Rydberg blockade on a hexagonal prism, at detuning Δ = 3

Among 12 atoms, the blockaded pairs are the path 1–2–…–6, the path 7–8–…–12, 1–6, 1–7, 2–8, 3–9, 4–10, 5–11, 6–12, 7–12. No such pair may be doubly excited. In units of half the Rabi frequency, H = −Σ σˣᵢ − Δk on the allowed configurations, where k counts excited atoms and Δ = 3. Bound the lowest energy E₀.

Bounds, including those on Hψ/ψ, ⟨k⟩ and the cliques' levels, are rounded outwards (lower ones down, upper ones up). Widths come from the printed bounds.

Keeping the blockade only inside the cliques {1,6}, {2,3}, {4,10}, {5,11}, {7,12}, {8,9} enlarges the space, which can only lower the energy. Each clique is then a superatom whose drive grows as √size, with lowest level −(3 + √(9 + 4×2))/2 > −3.562, so E₀ ≥ −6×3.562 = −21.372.

Off-diagonal elements are ≤ 0, so E₀ ≥ min Hψ/ψ for any ψ > 0 (Barta). The N(k) configurations with k excitations leave at most F(k) atoms free to be excited. Take ψ = 1.78ᵏ. Then Hψ/ψ (last column) is lowest for an excited set that leaves the most free:
k | N | such a set | its free atoms | F | −k/1.78 − 3k − 1.78F ≥
0 | 1 | {} | {1…12} | 12 | −21.36
1 | 12 | {1} | {3,4,5,8…12} | 8 | −17.81
2 | 48 | {1,8} | {3,4,5,10,11,12} | 6 | −17.81
3 | 76 | {1,3,8} | {5,10,11,12} | 4 | −17.81
4 | 48 | {1,3,5,8} | {10,12} | 2 | −17.81
5 | 12 | {1,3,5,8,10} | {12} | 1 | −19.59
6 | 2 | {1,3,5,8,10,12} | {} | 0 | −21.38
So this ψ gives E₀ ≥ −21.38. From above, ψ = 4.1ᵏ weights the rows by N×16.81ᵏ, mostly k = 4 (5.9%), k = 5 (24.6%) and k = 6 (69.0%). The unrounded weights give ⟨k⟩ ≥ 5.619, so E₀ ≤ −(3 + 2/4.1)⟨k⟩ ≤ −19.59.

Now let ψ be any function of k. Barta gives E₀ ≥ −19.86 if every ratio r(k) = ψ(k+1)/ψ(k) has F(k)r(k) ≤ 19.86 − 3k − k/r(k−1). Rounding each down:
  r(0) = 19.86/12 → 1.655
  r(1) = (19.86 − 3 − 1/1.655)/8 → 2.031
  r(2) = (19.86 − 6 − 2/2.031)/6 → 2.145
  r(3) = (19.86 − 9 − 3/2.145)/4 → 2.365
  r(4) = (19.86 − 12 − 4/2.365)/2 → 3.084
  r(5) = (19.86 − 15 − 5/3.084)/1 → 3.238
and finally 19.86 − 18 − 6/3.238 ≈ 0.0070 ≥ 0. This is a tridiagonal eigenproblem with squared off-diagonals (k+1)F(k) = 12, 16, 18, 16, 10, 6. Rayleigh's upper bound replaces F(k) by its mean (k+1)N(k+1)/N(k), giving 12, 2²×48/12 ≈ 16.0, 3²×76/48 ≈ 14.3, 4²×48/76 ≈ 10.1, 5²×12/48 ≈ 6.25, 6²×2/12 ≈ 6.00.

Barta's and Rayleigh's bounds, each optimized separately, with parameters counted after symmetry and widths relative to the 1.8172 that driving provably gains below −18:
  ψ(k), from the two tridiagonal eigenvalues (6 parameters): [−19.8557, −19.6308], 12%
  × a factor per free atom (7 parameters): [−19.8294, −19.7953], 1.9%
  × second-neighbour pair factors (9 parameters): [−19.8253, −19.7972], 1.5%
  eigenvector (all 199 configurations): [−19.8173, −19.8172]

Eigenvectors also give E₀ ≥ −18.4521 at Δ = 2.75 and −21.1987 at 3.25. By concavity in Δ, the ground state's ⟨k⟩ lies between 4(19.8172 − 18.4521) = 5.4604 and 4(21.1987 − 19.8172) = 5.526. So a measurement finds one of the 2 maximum independent sets with probability ≥ ⟨k⟩ − 5 ≥ 0.4604 (numerically 0.59).